Raising a lower bound one operator at a time: one B–C σ bond and one C–C π bond of vinylborane with its H4–C1–C2–B dihedral at 65°

Vinylborane (C₂H₅B, SMILES C=CB, with its heavy atoms numbered from the left), turned about its C1–C2 bond so that the dihedral H4–C1–C2–B is 65° (from 0°). Bond lengths in Å: C1–C2 1.33; C2–B 1.54. We keep 4 electrons in 4 localized RHF/6-31G* orbitals, and freeze the other 18. Filled in the mean field: 1 = σ(C2–B), 2 = π(C1–C2). Empty: 3 = π*(C1–C2), 4 = σ*(C2–B).

Let a_p and b_p remove an up and a down electron from orbital p, and E_pq = a_p†a_q + b_p†b_q. Then H = Σ h_pq E_pq + ½ Σ (pq|rs) (E_pq E_rs − δ_qr E_ps) is defined by these rounded integrals, with h_pq = h_qp and (pq|rs) = (qp|rs) = (rs|pq). Any others are set to zero. That can drop small repulsion integrals, apart from their mean field, which we add to h. With that and the rounding, this H is only a model of the active space. Energies are in millihartree.
h11 = −2074, h22 = −1563, h33 = −1281, h44 = −1088, h12 = −89, h13 = 30, h14 = −182, h23 = 221, h24 = −11, h34 = −52
(11|11) = 671, (11|22) = 400, (11|33) = 386, (11|44) = 583, (22|22) = 421, (22|33) = 441, (22|44) = 371, (33|33) = 509, (33|44) = 357, (44|44) = 557
(12|12) = 30, (13|13) = 25, (14|14) = 127, (23|23) = 122, (24|24) = 13, (34|34) = 14
(11|12) = 10, (11|13) = −20, (11|14) = 58, (11|23) = −111, (11|34) = −9, (22|12) = 11, (22|13) = −7, (22|14) = 66, (22|23) = −25, (22|24) = 6, (22|34) = −8, (33|12) = 7, (33|13) = −3, (33|14) = 83, (33|23) = 21, (33|24) = 8, (33|34) = −9, (44|12) = 12, (44|13) = −19, (44|14) = 32, (44|23) = −98, (44|34) = −10
(12|13) = −25, (12|14) = −5, (12|23) = −3, (12|24) = 8, (12|34) = −15, (13|14) = 3, (13|23) = 7, (13|24) = −10, (13|34) = 16, (14|23) = −36, (14|24) = 4, (14|34) = −7, (23|34) = 7, (24|34) = −11

E₀ is the lowest energy of this finite-basis H for 4 electrons with total spin 0. ⟨H⟩ is linear in the moments γ_pq = ⟨E_pq⟩ and Γ(pq|rs) = ⟨E_pq E_rs⟩ − δ_qr γ_ps, the spin-free one- and two-electron reduced density matrices (RDMs). As H is real, we can take the state to be real, with γ_pq = γ_qp and Γ(pq|rs) = Γ(rs|pq) = Γ(qp|sr). Minimizing ⟨H⟩ over all values of the moments that meet a chosen set of necessary conditions is a semidefinite program, and gives a lower bound (the variational 2-RDM method, or bootstrap).

Our operators are the excitations E_pq, the triplet excitations M_pq = √6 b_p†a_q, the singlet pairs S_pq = b_q a_p + b_p a_q, the triplet pairs T_pq = √6 a_q a_p, the hole pairs S† and T†, and c_p = √2 a_p and c†. The square roots only clear fractions. Averaging a state over all directions of its spin leaves γ and Γ unchanged, so we always do so, for trial states too. Then γ and Γ determine the averages of our operators' products. Normal ordering gives
⟨E_pq†E_rs⟩ = δ_pr γ_qs + Γ(qp|rs)
⟨M_pq†M_rs⟩ = 3δ_pr γ_qs − Γ(qp|rs) − 2Γ(qs|rp)
⟨S_pq†S_rs⟩ = Γ(pr|qs) + Γ(ps|qr)
⟨T_pq†T_rs⟩ = Γ(pr|qs) − Γ(ps|qr)

The N-representability conditions that we impose are:
- Sum rules, two for the number of electrons and one for the total spin: Σ γ_pp = 4, Σ_r Γ(pq|rr) = 3γ_pq and Σ_r Γ(pr|rq) = 0.
- Box bounds: 0 ≤ γ_pp ≤ 2, 0 ≤ Γ(pp|qq) ≤ 4, and any other γ is within ±1 and Γ within ±2.
- ⟨A†A⟩ ≥ 0 for each single operator A above.
- The square O†O has ⟨O†O⟩ ≥ 0 for every real combination O of the operators in a chosen basis, so that their moment matrix ⟨A†B⟩ is positive semidefinite. It has a block for each type of operator, and the constant 1 counts as type E. Complete blocks give the P (S, T), Q (S†, T†) and G (E, M) conditions.

This H is small enough to diagonalize, so we do that first. To make a trial state, we take the main kets of the exact lowest state, and optimize and round their amplitudes. This trial state, which we don't normalize, gives an upper bound. In its kets, pq creates the singlet pair a_p†b_q† + a_q†b_p†, and pp creates a_p†b_p†.
ψ = 200|11 22⟩ − 40|11 33⟩ − 14|22 44⟩ + 5|11 23⟩ − 4|11 34⟩ − 3|12 33⟩ − 3|12 34⟩ − 3|22 33⟩ + 3|33 44⟩ + 2|14 23⟩ − 2|22 34⟩ − |11 44⟩
Its energy is U ≈ −4678.628, and its correlation energy, counted from its first ket, is 37. The orbitals hold 1.99, 1.92, 0.08 and 0.01 electrons. By the gap we mean U minus the lower bound, and by a gain or loss a rise or fall of the lower bound. We also solve with complete blocks beforehand, and use that bound and E₀ to judge our progress and decide when to stop.

We start with the operators that act only within orbitals {1, 4} or {2, 3}:
Complete blocks: c, c†
Block E: 1, E11, E14, E22, E23, E32, E33, E41, E44
Block M: M11, M14, M22, M23, M32, M33, M41, M44
Block S: all but S12, S13, S24 and S34
Block S†: all but S12†, S13†, S24† and S34†
Block T: T14, T23
Block T†: T14†, T23†
The bound is then −5131.

At each step we look for single operators or small groups that would rule out the current minimizer, and shortlist them, mainly by cheap estimates that use ψ. We try each candidate by solving again, and keep the one that raises the bound most per operator. Those that we show or work through are picked afterwards: the winner, and a sample that favours large gains and violations. Choices are made before rounding, and ties or very near ties are broken arbitrarily. Gains, losses and computed bounds follow from the rounded gaps, so a very small gain or loss shows as zero. Moments, matrix entries, weights and other diagnostics are each rounded from unrounded values, so they can disagree in the last digits, or show as zero when small. Numbers are computed in floating point unless they are called proved. Proved bounds are rounded outwards, and the windows between them come from the printed numbers, as do percentages. By the minimizer we mean the optimal moments, taken near their analytic centre if they aren't unique.

The dual solution is a certificate: it writes ⟨H⟩ as the bound plus nonnegative terms, such as weighted squares. A term's slack is its value in ψ, so the slacks add up to the gap and show where the bound, or ψ, falls short. In a tight certificate, an operator's square can therefore have a large weight only if the operator nearly annihilates ψ. A certificate's split into squares isn't unique, so squares that we quote in different places can come from different splits.

Step 1. The gap is 452. We try 33 candidates.
Terms with most slack, taking at most one from each block: 25(2 + Γ(13|33)) has 49; 17(2 − Γ(13|44)) has 34.
The off-diagonal moments that lower the minimizer's energy most, relative to ψ, are Γ(11|13) = 2 (0.00 in ψ; coefficient −40 in ⟨H⟩, counting every term with this moment), Γ(13|44) = 2 (0.00 in ψ; coefficient −38 in ⟨H⟩) and Γ(12|44) = −2 (0.00 in ψ; coefficient 24 in ⟨H⟩).
As a check, we then solve for each operator not yet in block E, with these gains: E12 → 113; E13 → 176; E21 → 103; E24 → 70; E31 → 162; E34 → 123; E42 → 70; E43 → 124.
And for each not yet in block M: M12 → 120; M13 → 128; M21 → 114; M24 → 122; M31 → 123; M34 → 159; M42 → 109; M43 → 143.
And for each not yet in block S: S12 → 117; S13 → 104; S24 → 72; S34 → 106.
And for each not yet in block S†: S12† → 121; S13† → 105; S24† → 70; S34† → 103.
And for each not yet in block T: T12 → 0; T13 → 2; T24 → 0; T34 → 0.
And for each not yet in block T†: T12† → 0; T13† → 0; T24† → 2; T34† → 0.
The best of these is also the best of our candidates. We keep E13, which moves an electron from π*(C1–C2) to σ(C2–B). Since E13 puts an electron into the nearly full σ(C2–B), it nearly annihilates ψ, and its square averages to only 0.0015 there. The new certificate has E13 in the square of E13 + 0.36 E33 + 0.13 E32 − 0.53 + …, with weight 54, and its cross terms with E13 supply all of the coefficient 14 of Γ(13|23) in ⟨H⟩.

Step 2. The gap is 276.1. We try 31 candidates, and show 8.
Slack in each block or other part of the certificate, leaving out any that rounds to zero: box bounds 256, single operators 1, E 5, M 3, S 2, S† 1, c 4, c† 4.
(a) The minimizer has Γ(12|41) = 2 (0.00 in ψ; coefficient −10 in ⟨H⟩), Γ(11|24) = 2 (0.00 in ψ; coefficient 0 in ⟨H⟩), γ11 = 1.96, γ44 = 0.04, Γ(11|11) = 1.96, Γ(22|44) = 0.00 and Γ(24|42) = 0. For O = M11 + M24,
⟨O†O⟩ = [3γ11 − 3Γ(11|11)] + [3γ44 − 2Γ(22|44) − Γ(24|42)] − 2[Γ(11|24) + 2Γ(12|41)] = 0.00 + 0.12 − 12.00 = −11.88, against less than 0.1 in ψ.
Adding M24 would constrain Γ(23|34), Γ(12|44), Γ(11|24), Γ(12|41) and 5 more, whose box-bound terms have slack 32 + 20 + 18 + 16 + 58 = 144. It gains 130.3.
(b) The minimizer has γ22 = 1.87, γ24 = 0, Γ(11|22) = 3.74, Γ(11|44) = 0.00, Γ(12|21) = −1.87 and Γ(14|41) = 0.00. For O = M12 + M14,
⟨O†O⟩ = [3γ22 − 2Γ(11|22) − Γ(12|21)] + [3γ44 − 2Γ(11|44) − Γ(14|41)] + 2[3γ24 − 2Γ(11|24) − Γ(12|41)] = 0.00 + 0.12 − 12.00 = −11.88, against 0.1 in ψ.
Adding M12 would constrain Γ(12|44), Γ(12|14), Γ(11|24), Γ(12|41) and 2 more, whose box-bound terms have slack 20 + 20 + 18 + 16 + 16 = 90. It gains 112.2.
Gains from other candidates: E34 → 125.7; M34 → 121.7; M43 → 108.2; S24 → 88.6; S12† → 78.3; S24† → 86.1.
We keep M24, which moves an electron from σ*(C2–B) to π(C1–C2) and flips its spin. Since M24 takes an electron from the nearly empty σ*(C2–B), it nearly annihilates ψ, and its square averages to only 0.0073 there. The new certificate has M24 in the square of M24 − 0.55 M33 − 0.31 M22 − 0.12 M41 + …, with weight 11, and its cross terms with M24 supply all of the coefficient 8 of Γ(14|24) in ⟨H⟩.

Step 3. The gap is 145.8. We try 30 candidates.
Off the diagonal, the energy is lowered most by Γ(12|22) = −2 (0.00 in ψ; coefficient 22 in ⟨H⟩), Γ(34|44) = 2 (0.00 in ψ; coefficient −20 in ⟨H⟩) and Γ(24|33) = −2 (0.00 in ψ; coefficient 16 in ⟨H⟩).
As a check, we then solve for each operator not yet in block E, with these gains: E12 → 65.0; E21 → 58.4; E24 → 11.6; E31 → 2.2; E34 → 84.5; E42 → 10.2; E43 → 76.9.
And for each not yet in block M: M12 → 66.0; M13 → 21.1; M21 → 63.8; M31 → 22.2; M34 → 83.8; M42 → 2.1; M43 → 69.3.
And for each not yet in block S: S12 → 32.7; S13 → 43.4; S24 → 51.4; S34 → 27.9.
And for each not yet in block S†: S12† → 33.1; S13† → 43.6; S24† → 50.2; S34† → 26.3.
And for each not yet in block T: T12 → 21.0; T13 → 4.3; T24 → 3.5; T34 → 24.0.
And for each not yet in block T†: T12† → 24.0; T13† → 3.5; T24† → 4.3; T34† → 21.0.
The best of these is also the best of our candidates. We keep E34, which moves an electron from σ*(C2–B) to π*(C1–C2). The new certificate has E34 in the square of E34 − 0.47 E13 + 0.07 E23 − 0.33 + …, with weight 107, and its cross terms with E34 supply all of the coefficient 14 of Γ(23|43) in ⟨H⟩.

Step 4. The gap is 61.3. We try 29 candidates, and show 13.
Terms with most slack: 10(2 − Γ(12|14)) has 20; 6.0(2 − Γ(12|32)) has 12; the square of M14 + 0.28 M24 − 0.15 M41 + 0.11 M32 + … with weight 51 has 4.0.
(a) The minimizer has Γ(12|22) = −2 (0.00 in ψ; coefficient 22 in ⟨H⟩), γ22 = 1.87, Γ(11|22) = 3.72, Γ(12|21) = −1.86 and Γ(22|22) = 1.87. For O = M12 − M22,
⟨O†O⟩ = [3γ22 − 2Γ(11|22) − Γ(12|21)] + [3γ22 − 3Γ(22|22)] + 6Γ(12|22) = 0.03 + 0.00 − 12.00 = −11.97, against less than 0.1 in ψ.
Adding M12 would constrain Γ(12|14), Γ(12|32), Γ(12|22) and Γ(12|33), whose box-bound terms have slack 20 + 12 + 4 + 4 = 40. It gains 44.8.
(b) The minimizer has Γ(12|14) = 2 (0.00 in ψ; coefficient −10 in ⟨H⟩), γ11 = 1.96, γ44 = 0.04 and Γ(14|41) = 0.00. For O = E14 − E21,
⟨O†O⟩ = [γ44 + Γ(14|41)] + [γ11 + Γ(12|21)] − 2Γ(12|14) = 0.04 + 0.10 − 4.00 = −3.86, against 0.09 in ψ.
Adding E21 would constrain Γ(12|14), Γ(12|32), Γ(12|22) and Γ(12|33), whose box-bound terms have slack 20 + 12 + 4 + 4 = 40. It gains 43.1.
Gains from other candidates: E12 → 41.2; E24 → 10.8; M13 → 5.0; M21 → 41.4; M34 → 5.8; M43 → 5.5; S13 → 17.6; S13† → 16.5; S24† → 25.5; T13 → 9.9; T13† → 3.5.
We keep M12, which moves an electron from π(C1–C2) to σ(C2–B) and flips its spin.

If a square averages to −v at the minimizer, forcing it up to zero should raise the bound by about kv²/2, where k is its stiffness. A new operator often gains more than that, since it allows other squares too. One extra solve gives the stiffness of every square: 1/k = gᵀ(∇²Φ)⁻¹g, where g is the gradient of that average with respect to the independent moments, and Φ = −μ Σ log det is the interior-point solver's barrier, summed over the blocks and scalar inequalities, at the central path's point with μ = gap/200. These estimates can be a poor guide, so we leave them out at steps where box bounds account for much of the gap.

Step 5. The gap is 16.54. We try 28 candidates, and show 12.
Terms with most slack: the square of E14 − 0.55 E34 + 0.36 E13 + 0.49 + … with weight 95 has 3.6; the square of c4 − 0.49 c3 + … with weight 133 has 3.1.
(a) The minimizer has Γ(11|34) = 0.11 (0.02 in ψ; coefficient −18 in ⟨H⟩), Γ(13|41) = −0.05 (−0.01 in ψ; coefficient 6 in ⟨H⟩), Γ(11|33) = 0.25, Γ(11|44) = 0.000, Γ(13|31) = −0.12 and Γ(14|41) = 0.000. For O = T14 − 0.4 T13,
⟨O†O⟩ = [Γ(11|44) − Γ(14|41)] + 0.16[Γ(11|33) − Γ(13|31)] − 0.8[Γ(11|34) − Γ(13|41)] = 0.000 + 0.059 − 0.128 = −0.069, against 0.022 in ψ.
Adding T13 would give the enlarged matrix the lowest eigenvalue −0.10, whose eigenvector's square has stiffness 400, which suggests a gain of 2.0. It gains 5.97.
(b) The minimizer has Γ(14|34) = 0.17 (0.00 in ψ; coefficient −14 in ⟨H⟩), γ33 = 0.13, γ44 = 0.03 and Γ(34|43) = 0.00. For O = E14 − 0.7 E43,
⟨O†O⟩ = [γ44 + Γ(14|41)] + 0.49[γ33 + Γ(34|43)] − 1.4Γ(14|34) = 0.030 + 0.064 − 0.238 = −0.144, against 0.053 in ψ.
Adding E43 would give eigenvalue −0.13 and stiffness 140, so we expect 1.2. It gains 6.59.
(c) The minimizer has Γ(12|14) = 0.18 (0.00 in ψ; coefficient −10 in ⟨H⟩), γ11 = 1.96, Γ(11|22) = 3.68 and Γ(12|21) = −1.84. For O = M14 + 0.8 M21,
⟨O†O⟩ = [3γ44 − 2Γ(11|44) − Γ(14|41)] + 0.64[3γ11 − 2Γ(11|22) − Γ(12|21)] − 4.8Γ(12|14) = 0.09 + 0.23 − 0.86 = −0.54, against 0.18 in ψ.
Adding M21 would give eigenvalue −0.46 and stiffness 13, so we expect 1.4. It gains 4.07.
Gains from other candidates: E12 → 3.21; E21 → 5.08; M43 → 2.82; S13 → 4.49; S24 → 3.43; S34† → 0.21; T12† → 0.56; T13† → 0.20; T24† → 5.97.
We keep E43, which moves an electron from π*(C1–C2) to σ*(C2–B).

Step 6. The gap is 9.95. We try 30 candidates, and show 6.
Terms with most slack: the square of M44 + 0.99 M14 − 0.76 M12 − 0.57 M33 + … with weight 21 has 2.4; the square of E14 − 0.48 E22 − 0.43 E33 + 1.11 + … with weight 176 has 2.0.
Off the diagonal, the energy is lowered most by γ12 = 0.06 (0.01 in ψ; coefficient −178 in ⟨H⟩), Γ(23|23) = −0.44 (−0.38 in ψ; coefficient 122 in ⟨H⟩), Γ(14|14) = −0.170 (−0.139 in ψ; coefficient 127 in ⟨H⟩) and Γ(14|23) = 0.12 (0.07 in ψ; coefficient −72 in ⟨H⟩).
The minimizer has Γ(12|14) = 0.19 (0.00 in ψ; coefficient −10 in ⟨H⟩), γ11 = 1.97, γ44 = 0.02, Γ(12|21) = −1.86 and Γ(14|41) = 0.00. For O = E14 − 0.8 E21,
⟨O†O⟩ = [γ44 + Γ(14|41)] + 0.64[γ11 + Γ(12|21)] − 1.6Γ(12|14) = 0.02 + 0.07 − 0.30 = −0.21, against 0.065 in ψ.
Adding E21 would give eigenvalue −0.17 and stiffness 130, so we expect 1.9. It gains 3.00.
Other candidates:
add | lowest eigenvector of the enlarged matrix | eigenvalue −v | eigenvector's square in ψ | k | kv²/2 | gain
E12 | 0.8 E12 − 0.3 E33 − 0.3 E13 − 0.3 E43 + … | −0.076 | 0.044 | 860 | 2.5 | 3.35
M21 | 0.7 M14 + 0.6 M21 − 0.2 M22 + 0.2 M11 + … | −0.47 | 0.082 | 15 | 1.7 | 3.99
M42 | 0.8 M23 − 0.4 M24 − 0.4 M22 − 0.07 M42 + … | −0.025 | 0.035 | 530 | 0.17 | 0.36
S24† | 0.7 S11† − 0.7 S24† − 0.1 S14† − 0.05 S23† + … | −0.32 | 0.034 | 27 | 1.4 | 2.60
T13† | 0.8 T23† + 0.5 T13† + 0.3 T14† | −0.015 | 0.0075 | 520 | 0.06 | 0.12
We keep M21, which moves an electron from σ(C2–B) to π(C1–C2) and flips its spin. The new certificate has M21 in the square of M22 − 0.25 M23 + 0.23 M44 − 0.22 M21 + …, with weight 50, and its cross terms with M21 supply −65 of the coefficient −178 of γ12 in ⟨H⟩.

Step 7. The gap is 5.96. We try 30 candidates, and show 8.
Slack by part: E 2.4, M 2.9, S 0.2, S† 0.5.
Terms with most slack: the square of M14 − 0.81 M23 + 0.43 M22 + 0.38 M44 + … with weight 34 has 1.1; the square of E22 + 0.99 E33 − 0.84 E14 − 2.28 + … with weight 188 has 1.0.
(a) The minimizer has Γ(13|14) = −0.17 (−0.02 in ψ; coefficient 6 in ⟨H⟩) and Γ(23|24) = −0.072 (−0.038 in ψ; coefficient 0 in ⟨H⟩). For A = S34, B = S33, C = S22 and D = S11,
⟨A†A⟩ = Γ(33|44) + Γ(34|43) = 0.011
⟨A†B⟩ = 2Γ(33|34) = 0.008, ⟨B†B⟩ = 2Γ(33|33) = 0.19
⟨A†C⟩ = 2Γ(23|24) = −0.14, ⟨B†C⟩ = 2Γ(23|23) = −0.82, ⟨C†C⟩ = 2Γ(22|22) = 3.80
⟨A†D⟩ = 2Γ(13|14) = −0.34, ⟨B†D⟩ = 2Γ(13|13) = −0.23, ⟨C†D⟩ = 2Γ(12|12) = 0.04, ⟨D†D⟩ = 2Γ(11|11) = 3.95
So O = A + 0.7B + 0.2C + 0.1D has ⟨O†O⟩ = −0.077, against 0.040 in ψ.
Adding S34 would give eigenvalue −0.053 and stiffness 530, so we expect 0.74. It gains 0.90.
(b) The minimizer has Γ(12|34) = 0.06 (0.02 in ψ; coefficient −30 in ⟨H⟩) and γ22 = 1.904 (1.918 in ψ). For A = E12, B = E43 and C = E44,
⟨A†A⟩ = γ22 + Γ(12|21) = 0.016
⟨A†B⟩ = Γ(12|34) = 0.058, ⟨B†B⟩ = γ33 + Γ(34|43) = 0.09
⟨A†C⟩ = Γ(12|44) = −0.007, ⟨B†C⟩ = γ34 + Γ(34|44) = 0.035, ⟨C†C⟩ = γ44 + Γ(44|44) = 0.03
So O = A − 0.6B + 0.5C has ⟨O†O⟩ = −0.042, against 0.019 in ψ.
Adding E12 would give eigenvalue −0.036 and stiffness 850, so we expect 0.55. It gains 1.05.
Gains from other candidates: E21 → 1.13; E31 → 1.08; M31 → 1.25; M34 → 0.53; S12 → 0.12; S34† → 0.90.
We keep M31, which moves an electron from σ(C2–B) to π*(C1–C2) and flips its spin.

Step 8. The gap is 4.71. We try 28 candidates, and show 8.
Off the diagonal, the energy is lowered most by Γ(11|23) = 0.092 (0.076 in ψ; coefficient −222 in ⟨H⟩), Γ(23|23) = −0.406 (−0.383 in ψ; coefficient 122 in ⟨H⟩), Γ(13|13) = −0.11 (−0.03 in ψ; coefficient 25 in ⟨H⟩) and Γ(14|23) = 0.091 (0.068 in ψ; coefficient −72 in ⟨H⟩).
add | eigenvector | −v | in ψ | k | kv²/2 | gain
E12 | 0.7 E12 − 0.5 E43 + 0.4 E44 − 0.2 E33 + … | −0.021 | 0.010 | 1300 | 0.29 | 0.62
E21 | 0.8 E34 − 0.4 E21 − 0.3 E44 + 0.2 E23 + … | −0.019 | 0.011 | 2800 | 0.51 | 0.57
E31 | 0.7 E13 + 0.5 E14 − 0.4 E44 + 0.05 E31 + … | −0.0036 | 0.0081 | 5000 | 0.03 | 0.18
M13 | 0.7 M13 + 0.5 M23 − 0.3 M11 + 0.2 M12 + … | −0.043 | 0.010 | 140 | 0.13 | 0.38
M34 | 0.7 M34 − 0.5 M33 + 0.3 M22 + 0.3 M44 + … | −0.061 | 0.016 | 97 | 0.18 | 0.29
S12, S34 | 0.8 S34 − 0.6 S44 + 0.3 S33 + 0.1 S23 + … | −0.037 | 0.011 | 370 | 0.25 | 0.69
S24 | 0.7 S24 − 0.7 S23 + 0.2 S44 + 0.1 S14 + … | −0.024 | 0.0058 | 250 | 0.07 | 0.14
S12† | 0.7 S12† + 0.6 S11† + 0.4 S22† + 0.1 S33† + … | −0.017 | 0.0046 | 1400 | 0.20 | 0.43
We keep E12, which moves an electron from π(C1–C2) to σ(C2–B).

Step 9. The gap is 4.09. We try 29 candidates, and show 7.
Slack by part: E 1.82, M 1.65, S 0.24, S† 0.36, T 0.01, T† 0.01.
Terms with most slack: the square of E33 + 0.96 E22 + 0.37 E23 − 2.25 + … with weight 263 has 1.0; the square of M44 − 0.59 M12 − 0.41 M24 − 0.35 M33 + … with weight 25 has 0.8; the square of S11† + 0.38 S14† + 0.32 S22† − 0.31 S23† + … with weight 39 has 0.35.
add | eigenvector | −v | in ψ | k | kv²/2 | gain
E24 | 0.7 E24 − 0.5 E23 + 0.3 E14 − 0.2 E34 + … | −0.019 | 0.0027 | 710 | 0.13 | 0.65
M13 | 0.7 M13 + 0.5 M23 − 0.3 M14 + 0.2 M33 + … | −0.045 | 0.0081 | 210 | 0.21 | 0.52
M34 | 0.6 M34 − 0.5 M33 + 0.4 M44 + 0.3 M22 + … | −0.044 | 0.018 | 200 | 0.19 | 0.26
S34 | 0.7 S44 − 0.7 S34 + 0.2 S14 − 0.2 S23 + … | −0.018 | 0.0028 | 540 | 0.09 | 0.06
S12† | 0.7 S22† + 0.7 S12† + 0.2 S23† + 0.2 S33† + … | −0.024 | 0.0025 | 1500 | 0.43 | 0.60
T13† | 0.8 T23† + 0.5 T13† + 0.3 T14† | −0.0091 | 0.0070 | 3400 | 0.14 | 0.29
T24† | T23† + 0.2 T24† + 0.08 T14† | −0.0090 | 0.0033 | 3500 | 0.14 | 0.32
We keep E24, which moves an electron from σ*(C2–B) to π(C1–C2).

Step 10. The gap is 3.44. We try 23 candidates, and show 10.
(a) The minimizer has Γ(12|34) = 0.035 (0.021 in ψ; coefficient −30 in ⟨H⟩) and Γ(34|43) = −0.004 (0.002 in ψ; coefficient 14 in ⟨H⟩). For A = E34, B = E21 and C = E33,
⟨A†A⟩ = γ44 + Γ(34|43) = 0.0114
⟨A†B⟩ = Γ(12|34) = 0.035, ⟨B†B⟩ = γ11 + Γ(12|21) = 0.086
⟨A†C⟩ = γ34 + Γ(33|34) = 0.035, ⟨B†C⟩ = Γ(12|33) = 0.02, ⟨C†C⟩ = γ33 + Γ(33|33) = 0.18
So O = A − 0.3B − 0.1C has ⟨O†O⟩ = −0.0059, against 0.0077 in ψ.
Adding E21 would give eigenvalue −0.011 and stiffness 18000, so we expect 1.1. It gains 0.72.
(b) The minimizer has Γ(12|44) = 0.011 (0.002 in ψ; coefficient 24 in ⟨H⟩) and Γ(14|42) = −0.005 (−0.001 in ψ; coefficient 8 in ⟨H⟩). For A = T14 and B = T24,
⟨A†A⟩ = Γ(11|44) − Γ(14|41) = 0.000
⟨A†B⟩ = Γ(12|44) − Γ(14|42) = 0.016, ⟨B†B⟩ = Γ(22|44) − Γ(24|42) = 0.031
So O = A − 0.4B has ⟨O†O⟩ = −0.0078, against 0.0059 in ψ.
Adding T24 would give eigenvalue −0.0078 and stiffness 10000, so we expect 0.30. It gains 0.31.
(c) The minimizer has Γ(34|44) = 0.009 (0.002 in ψ; coefficient −20 in ⟨H⟩) and Γ(44|44) = 0.014 (0.010 in ψ). For A = M44 and B = M34,
⟨A†A⟩ = 3γ44 − 3Γ(44|44) = 0.003
⟨A†B⟩ = −3Γ(34|44) = −0.027, ⟨B†B⟩ = 3γ44 − 2Γ(33|44) − Γ(34|43) = 0.028
So O = A + 0.6B has ⟨O†O⟩ = −0.019, against 0.013 in ψ.
Adding M34 would give eigenvalue −0.021 and stiffness 450, so we expect 0.10. It gains 0.13.
Gains from other candidates: M13 → 0.21; M42 → 0.37; S24 → 0.11; S12† → 0.20; T13 → 0.33; T13† → 0.31; T24† → 0.33.
We keep E21, which moves an electron from σ(C2–B) to π(C1–C2).

Step 11. The gap is 2.715. We try 24 candidates, and show 10.
Terms with most slack: the square of E34 − 0.48 E24 + 0.46 E12 − 1.13 + … with weight 72 has 0.8; the square of M22 + 0.69 M33 − 0.32 M23 + 0.29 M44 + … with weight 58 has 0.26.
(a) The minimizer has Γ(23|23) = −0.397 (−0.383 in ψ; coefficient 122 in ⟨H⟩). For A = M23, B = M32, C = M42 and D = M41,
⟨A†A⟩ = 3γ33 − 2Γ(22|33) − Γ(23|32) = 0.2503
⟨A†B⟩ = −3Γ(23|23) = 1.1895, ⟨B†B⟩ = 3γ22 − 2Γ(22|33) − Γ(23|32) = 5.724
⟨A†C⟩ = −3Γ(23|24) = 0.186, ⟨B†C⟩ = −2Γ(22|34) − Γ(23|42) = −0.01, ⟨C†C⟩ = 3γ22 − 2Γ(22|44) − Γ(24|42) = 5.70
⟨A†D⟩ = −2Γ(13|24) − Γ(14|23) = −0.113, ⟨B†D⟩ = −2Γ(12|34) − Γ(14|32) = −0.03, ⟨C†D⟩ = 3γ12 − 2Γ(12|44) − Γ(14|42) = 0.03, ⟨D†D⟩ = 3γ11 − 2Γ(11|44) − Γ(14|41) = 5.94
So O = A − 0.2B − 0.03C + 0.02D has ⟨O†O⟩ = −0.0046, against 0.0023 in ψ.
Adding M42 would give eigenvalue −0.0069 and stiffness 9900, so we expect 0.24. It gains 0.298.
(b) The minimizer has Γ(34|44) = 0.0068 (0.002 in ψ; coefficient −20 in ⟨H⟩), Γ(11|11) = 1.98, Γ(13|14) = −0.031, Γ(14|14) = −0.159, Γ(33|44) = 0.007, Γ(34|43) = −0.001 and Γ(44|44) = 0.0140. For O = S44 − 0.9 S34 + 0.07 S11,
⟨O†O⟩ = 2Γ(44|44) + 0.81[Γ(33|44) + Γ(34|43)] + 0.0098Γ(11|11) − 3.6Γ(34|44) + 0.28Γ(14|14) − 0.252Γ(13|14) = 0.0280 + 0.0049 + 0.0194 − 0.0245 − 0.0445 + 0.0078 = −0.0089, against 0.0037 in ψ.
Adding S34 would give eigenvalue −0.0093 and stiffness 2800, so we expect 0.12. It gains 0.125.
Gains from other candidates: E42 → 0.235; M13 → 0.240; M43 → 0.113; S12† → 0.214; S34† → 0.295; T34 → 0.043; T12† → 0.043; T24† → 0.128.
We keep M42, which moves an electron from π(C1–C2) to σ*(C2–B) and flips its spin.

Step 12. The gap is 2.417. We try 25 candidates, and show 7.
Slack by part: E 1.35, M 0.64, S 0.08, S† 0.31, T 0.02, T† 0.02.
Off the diagonal, the energy is lowered most by Γ(14|14) = −0.156 (−0.139 in ψ; coefficient 127 in ⟨H⟩), Γ(14|23) = 0.086 (0.068 in ψ; coefficient −72 in ⟨H⟩) and Γ(23|23) = −0.392 (−0.383 in ψ; coefficient 122 in ⟨H⟩).
add | eigenvector | −v | in ψ | k | kv²/2 | gain
E31 | 0.8 E13 + 0.5 E14 − 0.2 E34 + 0.04 E31 + … | −0.0034 | 0.0036 | 16000 | 0.092 | 0.194
M13 | 0.7 M13 + 0.4 M11 + 0.3 M23 − 0.3 M22 + … | −0.024 | 0.0046 | 540 | 0.16 | 0.218
M34 | 0.6 M34 + 0.6 M44 − 0.4 M33 − 0.3 M14 + … | −0.017 | 0.012 | 970 | 0.14 | 0.154
S34 | 0.7 S34 − 0.6 S44 + 0.3 S14 + 0.1 S33 + … | −0.012 | 0.0030 | 2300 | 0.17 | 0.137
S34† | 0.8 S11† + 0.6 S22† + 0.2 S33† + 0.06 S34† + … | −0.0067 | 0.0025 | 6000 | 0.13 | 0.174
T13, T34 | 0.9 T14 + 0.4 T34 − 0.1 T13 + … | −0.0040 | 0.0016 | 7100 | 0.057 | 0.095
T12† | 0.8 T23† + 0.4 T12† − 0.4 T14† | −0.0019 | 0.0012 | 11000 | 0.020 | 0.039
We keep M13, which moves an electron from π*(C1–C2) to σ(C2–B) and flips its spin. The new certificate has M13 in the square of M13 − 0.58 M24 + 0.35 M23 − 0.2 M14 + …, with weight 17, and its cross terms with M13 supply −21 of the coefficient −104 of γ34 in ⟨H⟩.

In tables, O combines the new operators, and perhaps some already in the basis, so that its square has a negative average at the minimizer.

Steps 13 to 15, showing only what we keep:
step | gap | add | O | ⟨O†O⟩ | in ψ | gain
13 | 2.199 | S34† | S11† + 0.9 S22† + 0.2 S33† + 0.1 S34† + 0.07 S44† | −0.013 | 0.0039 | 0.248
14 | 1.951 | T13 | T14 − 0.1 T13 | −0.0018 | 0.0012 | 0.126
15 | 1.825 | S12† | S12† + 0.1 S22† − 0.05 S34† | −0.0023 | 0.00080 | 0.151

With 15 operators added, the bound is −4680.302 and the gap is 1.674. We stop here, because little is left to gain in this way.

To judge what completing one block would gain, we can add up kv²/2 over the negative eigenvectors that it would have at the last minimizer:
block | lowest eigenvalue | Σ kv²/2 | gain
E | −0.0016 | 0.090 | 0.185
M | −0.0020 | 0.020 | 0.046
S | −0.0019 | 0.049 | 0.090
S† | −0.00024 | 0.003 | 0.010
T | −0.00087 | 0.015 | 0.024
T† | −0.00087 | 0.015 | 0.024
Completing every block, which gives all of P, Q and G, would leave a gap of 1.378. Adding the T1 and T2 conditions as well, ⟨O†O + OO†⟩ ≥ 0 for every cubic O, would leave 0.160.

To see which of the first 14 choices still matter, we take each out of the final basis in turn:
operators | gain when added | loss if removed now
E13 | 176 | 0.685
M24 | 130.3 | 0.099
E34 | 84.5 | 0.776
M12 | 44.8 | 0.024
E43 | 6.59 | 0.894
M21 | 3.99 | 0.052
M31 | 1.25 | 0.079
E12 | 0.62 | 0.454
E24 | 0.65 | 0.371
E21 | 0.72 | 0.412
M42 | 0.298 | 0.137
M13 | 0.218 | 0.299
S34† | 0.248 | 0.200
T13 | 0.126 | 0.152

Call an orbital full if it holds over 1.5 electrons in ψ, empty if under 0.5, and otherwise half-full. This is what the bound loses when a whole class of operators is taken out of the basis, leaving aside the constant and any linear operators:
block | takes electrons from | puts them into | operators | loss
E | full | full | 4 | 2.22
E | empty | full | 4 | 27.56
E | full | empty | 2 | 23.42
E | empty | empty | 4 | 58.3
M | full | full | 4 | 0.163
M | empty | full | 4 | 1.84
M | full | empty | 4 | 1.62
M | empty | empty | 2 | 0.098
S | full, full | – | 2 | 0.817
S | empty, full | – | 2 | 0.091
S | empty, empty | – | 2 | 0.820
S† | – | full, full | 3 | 1.62
S† | – | empty, full | 2 | 0.175
S† | – | empty, empty | 3 | 1.50
T | empty, full | – | 3 | 0.152
T† | – | empty, full | 2 | 0.000

The sum-of-squares certificate for the conditions that we chose, rounded to rational numbers and verified in exact arithmetic, proves E₀ ≥ −4680.303. These are some of its main squares:
weight | operator | slack
375 | E14 + 0.13 E33 − 0.11 E23 − 0.22 + … | 0.25
185 | E33 + 0.95 E22 + 0.41 E23 − 2 + … | 0.17
112 | S11† + 0.16 S14† + 0.12 S22† − 0.08 S23† + … | 0.05
77 | M33 + 0.65 M44 − 0.5 M23 + 0.49 M22 + … | 0.18
62 | E23 + 0.36 E13 + 0.21 E34 + 0.2 E32 + … | 0.11
34 | M23 − 0.27 M22 − 0.21 M32 + 0.13 M44 + … | 0.04
The sum E22 + E33 counts the electrons in π(C1–C2) and π*(C1–C2) together, and that number fluctuates much less than its parts: its variance is 0.0023 in ψ, against 0.15 for E33 alone.
To see why E23 and E32 go together, note that E23|11 33⟩ = E32|11 22⟩. These kets have amplitudes −40 and 200 in ψ, so they cancel in E23 + 0.2 E32. Its square averages to 0.0061 in ψ, against 0.083 for E23 alone.
Note that M23|11 33⟩ = −M32|11 22⟩. These kets have amplitudes −40 and 200 in ψ, so they cancel in M23 − 0.2 M32. Its square averages to 0.0049 in ψ, against 0.23 for M23 alone.

With the trial state, we have proved −4680.303 ≤ E₀ ≤ −4678.628, a window of 1.675, or 4.5% of ψ's correlation energy. Our earlier diagonalization gave E₀ ≈ −4678.788, so the lower bound is off by 1.515 and the upper by 0.160.